Casimir bounds for V₈ as a doubly bridged double cubane

All 8 sites are V⁴⁺ (s = 1/2). H = Σ J Sᵢ·Sⱼ over 14 bonds (model values, cm⁻¹):
J = 200 on 1–2, 2–3, 5–7, 7–8
J = 40 on 3–6, 4–5
J = 20 on 1–3, 1–4, 2–4, 3–4, 5–6, 5–8, 6–7, 6–8
Bound E₀, the lowest of its 256 energies, by splitting H into solvable pieces.

Bounds are rounded outwards (lower ones down, upper ones up). Gaps, the slack and its shares come from the printed numbers.

If H is a sum of pieces, E₀ is at least the sum of their lowest eigenvalues. S(A) sums the spins on the sites A, so S(A)² = Σ s(s+1) + 2Σ Sᵢ·Sⱼ. Two such spins of sizes a and b, coupled to c (written a ⊗ b → c), have S(A)·S(B) = [c(c+1) − a(a+1) − b(b+1)]/2. Images are under (1 8)(2 7)(3 5)(4 6).

Minimizing each bond, E₀ ≥ −4×200×(1/2)×(1/2 + 1) − 8×20×(1/2)×(1/2 + 1) − 2×40×(1/2)×(1/2 + 1) = −780. That would need S₃·S(1,2,4,6) = −4×0.75 = −3, below its minimum −1.5.

A star is a site with some of its neighbours. A linear program shares the couplings among stars:
  20 S₃·S(1,4,6) ≥ −20×(1/2)×(3/2 + 1) = −25; likewise S₅·S(4,6,8)
  20 S₄·S(1,2,5) ≥ −20×(1/2)×(3/2 + 1) = −25; likewise S₆·S(3,7,8)
  200 S₂·S(1,3) ≥ −200×(1/2)×(1 + 1) = −200; likewise S₇·S(5,8)
Pairs in several pieces get their full J: 2×20 = 40 on 3–6 (and pairs equivalent by symmetry). So E₀ ≥ −2×25 − 2×25 − 2×200 = −500. No weights do better: ⟨Sᵢ·Sⱼ⟩ = −0.75 on 1–2, 3–6, 4–5, 7–8; −0.25 on 1–3, 1–4, 2–3, 2–4, 3–4, 5–6, 5–7, 5–8, 6–7, 6–8 obeys all such inequalities at this energy. But it makes S(1,2,3)² = 2.25 + 2×(−0.75 − 2×0.25) = −0.25, below its minimum 0.75.

Adding triangles and tetrahedra:
  20 S₃·S(2,4,6) ≥ −20×(1/2)×(3/2 + 1) = −25; likewise S₅·S(4,6,7)
  10 S(1,2,3)² ≥ 10×(1/2)×(3/2) = 7.5; likewise S(5,7,8)²
  10 S(1,2,4)² ≥ 10×(1/2)×(3/2) = 7.5; likewise S(6,7,8)²
  160 S₂·S(1,3) ≥ −160×(1/2)×(1 + 1) = −160; likewise S₇·S(5,8)
  20 S₃·S₆ ≥ −20×(1/2)×(1/2 + 1) = −15; likewise S₄·S₅
Pairs in several pieces get their full J: 160 + 2×20 = 200 on 1–2, 2–3; 2×20 = 40 on 3–6 (and pairs equivalent by symmetry). Subtract the squares' s(s+1) terms, 120×0.75 = 90. So E₀ ≥ −2×25 + 2×7.5 + 2×7.5 − 2×160 − 2×15 − 90 = −460. Bicliques such as S(1,2)·S(3,4) gain nothing.

Any state's mean energy bounds E₀ from above. A collinear state with 2, 4, 6, 7 down frustrates 1–3, 2–4, 5–8, 6–7 and gives −4×50 − 2×10 − 4×5 + 4×5 = −220. In a coupled state Sᵢ acts as gᵢS(A) (projection theorem), with g = 1 at first. Joining A to B adds the energy K times the product S(A)·S(B), where K = Σ J gᵢgⱼ over the bonds between them:
  Align S(1,3) to 1: g = 1/2, inner bonds 20×0.25 = 5.
  Align S(4,6) to 1: g = 1/2.
  Align S(5,8) to 1: g = 1/2, inner bonds 20×0.25 = 5.
  S(1,3) with S₂, 1 ⊗ 1/2 → 1/2: product (0.75 − 2 − 0.75)/2 = −1, K = 2×200×(1/2) = 200, energy −200; g scales by (2 − 1)/0.75 = 4/3 and −1/3.
  S(1,2,3) with S(4,6), 1/2 ⊗ 1 → 1/2: product (0.75 − 0.75 − 2)/2 = −1, K = 2×20×(1/2)×(2/3) + 20×(−1/3)×(1/2) + 40×(1/2)×(2/3) = 70/3, energy −70/3; g scales by (0.75 − 1)/0.75 = −1/3 and 4/3.
  S(1,2,3,4,6) with S₇, 1/2 ⊗ 1/2 → 1: product (2 − 0.75 − 0.75)/2 = 0.25, K = 20×(2/3) = 40/3, energy 10/3; g scales by 1/2 and 1/2.
  S(1,2,3,4,6,7) with S(5,8), 1 ⊗ 1 → 0: product (0 − 2 − 2)/2 = −2, K = 40×(1/3)×(1/2) + 2×20×(1/3)×(1/2) + 2×200×(1/2)×(1/2) = 340/3, energy −680/3.
So E₀ ≤ 2×5 − 200 − 70/3 + 10/3 − 680/3 = −1310/3, with S = 0.

method | certified E₀ | relative gap to −439.916
14 bonds | ≥ −780.00 | 77%
+ 60 stars | ≥ −500.00 | 14%
+ 10 triangles and tetrahedra | ≥ −460.00 | 4.6%
+ 7 bicliques | ≥ −460.00 | 4.6%
+ mixtures of S(A)², S(B)², S(A)·S(B) (0.1 s) | ≥ −460.00 | 4.6%
SDP, ⟨O†O⟩ ≥ 0 for O linear in the spins (16 moments, <0.1 s) | ≥ −660.01 | 50%
SDP, O quadratic (130 moments, <0.1 s) | ≥ −439.917 | <0.001%
collinear | ≤ −220.00 | 50%
coupled | ≤ −436.66 | 0.74%
diagonalization (blocks ≤ 28, <0.1 s) | −439.917 to −439.916 | 0

Uncertified ⟨Sᵢ·Sⱼ⟩, averaged over images, in the ground state (coupled state in brackets): −0.557 (−0.500) on 1–2, 0.244 (0.250) on 1–3, −0.239 (−0.333) on 1–4, −0.437 (−0.500) on 2–3, 0.130 (0.167) on 2–4, −0.260 (−0.333) on 3–4, −0.467 (−0.333) on 3–6. The last split's slack, −439.916 + 460 = 20.084, divides among its pieces by how far their means in that state (from unrounded correlations) exceed their minima:
piece | mean | minimum | share with images
20 S₃·S₆ | −9.34 | −15 | 56%
20 S₃·S(2,4,6) | −23.28 | −25 | 17%
10 S(1,2,4)² | 9.2 | 7.5 | 17%
160 S₂·S(1,3) | −159.03 | −160 | 10%
10 S(1,2,3)² | 7.504 | 7.5 | <0.5%

Diagonalization finds S = 0 for the ground state. It puts other total spins, led by 1, above −415.24, so at least 24.676 cm⁻¹ higher.